Random springs in a harmonic two-sublattice bcc lattice: the zero-point energy

Atoms of mass 1 (A) and 2 (B) on the infinite two-sublattice bcc lattice (A sites at the corners of cubes and B sites at their centres) have one displacement x each. An A site (1/2 of all) has 8 neighbours, and a B site has 8 neighbours. A bond costs ½K(x_i − x_j)², with K = 1. Independently, with probability 1/5, each bond has its stiffness multiplied by 9.
Bound the quantum ground-state energy per atom, e, with ħ = 1.

Bounds and ranges, including those in percent, are rounded outwards (lower ends down, upper ends up). Gaps and other percentages come from the printed bounds.

Let ξ = 1 or 9 be the factor on a bond's stiffness, so that ξ_k = ⟨ξᵏ⟩ = 2.6, 17, 146.6, 1313. With D the force-constant matrix in mass-weighted coordinates, e = ½ tr √D per atom. This is 1.1848 to 1.1849 if every ξ = 1, and 3.5545 to 3.5547 if every ξ = 9. It is jointly concave in the ξ's and, as a trace norm, jointly convex in their square roots. By Jensen's inequality, the uniform crystal with ξ = 2.6 gives e ≤ 1.911, and that with ξ = 1.96 = ⟨√ξ⟩² gives e ≥ 1.658. The latter is also the energy of two pure domains, up to rounding.

At most μ₀ = 1 mode per atom can have ω > 0. The moments μ_k = tr Dᵏ per atom are sums over closed walks on the springs. Staying on one has the weight K(1/m_i + 1/m_j), and stepping to another at the same atom ±K/m. Using one bond j times brings a factor ξ_j:
μ₁ = 6ξ₁ = 15.6
μ₂ = 9ξ₂ + 35ξ₁² = 389.6
μ₃ = (27/2)ξ₃ + (315/2)ξ₁ξ₂ + 189ξ₁³ = 12262.464
μ₄ = (81/4)ξ₄ + 315ξ₁ξ₃ + (749/4)ξ₂² + 1687ξ₁²ξ₂ + (1833/2)ξ₁⁴ = 436520.7904

Now 2e sums ω over the modes, and μ_k sums ω²ᵏ. By Hölder's inequality, e ≤ ½√(μ₀μ₁) ≤ 1.9749 and e ≥ ½√(μ₁³/μ₂) ≥ 1.5608. Polynomials that are nonnegative for ω ≥ 0 and have no odd power beyond ω, summed over the modes, do better:
(ω − 3)²(ω − 6)²(ω² + 18ω + 99) = ω⁶ − 108ω⁴ + 6075ω² − 26244ω + 32076 ≥ 0, so 52488e ≤ 32076μ₀ + 6075μ₁ − 108μ₂ + μ₃, or e ≤ 1.8487.
ω(ω − 4)²(ω − 6)²(31ω³ + 620ω² + 4444ω + 12000) = 31ω⁸ − 3368ω⁶ + 137968ω⁴ − 3200256ω² + 6912000ω ≥ 0, so 13824000e ≥ 3200256μ₁ − 137968μ₂ + 3368μ₃ − 31μ₄, or e ≥ 1.7317.

Such polynomials with n double roots need the moments up to μ_2n, and the best roots are Gauss nodes. The moments are exact, from an expansion in the fluctuations of ξ with the listed number of terms.
n | μ_2n/μ_(2n−1) | terms | e ≥ | e ≤ | gap/upper bound | seconds from n − 1 to n
2 | 35.6 | 942 | 1.738 | 1.848 | 6.0% | 0.005
3 | 41.1 | 16254 | 1.793 | 1.833 | 2.2% | 0.04
4 | 45.2 | 272270 | 1.8107 | 1.8286 | 0.98% | 1
In all, 1.8107 ≤ e ≤ 1.8286.

The random mixture lies 9.1% to 10.3% above two pure domains. At other probabilities, with n = 3:
probability | μ₁ | μ₂ | e ≥ | e ≤ | excess over domains
0.1 | 10.8 | 194.4 | 1.491 | 1.527 | 4.8% to 7.5%
0.25 | 18 | 504 | 1.936 | 1.975 | 8.9% to 11.2%
0.5 | 30 | 1244 | 2.5714 | 2.5976 | 8.5% to 9.7%
0.75 | 42 | 2264 | 3.0950 | 3.1127 | 4.4% to 5.1%
0.9 | 49.2 | 3010.4 | 3.3714 | 3.3867 | 1.6% to 2.1%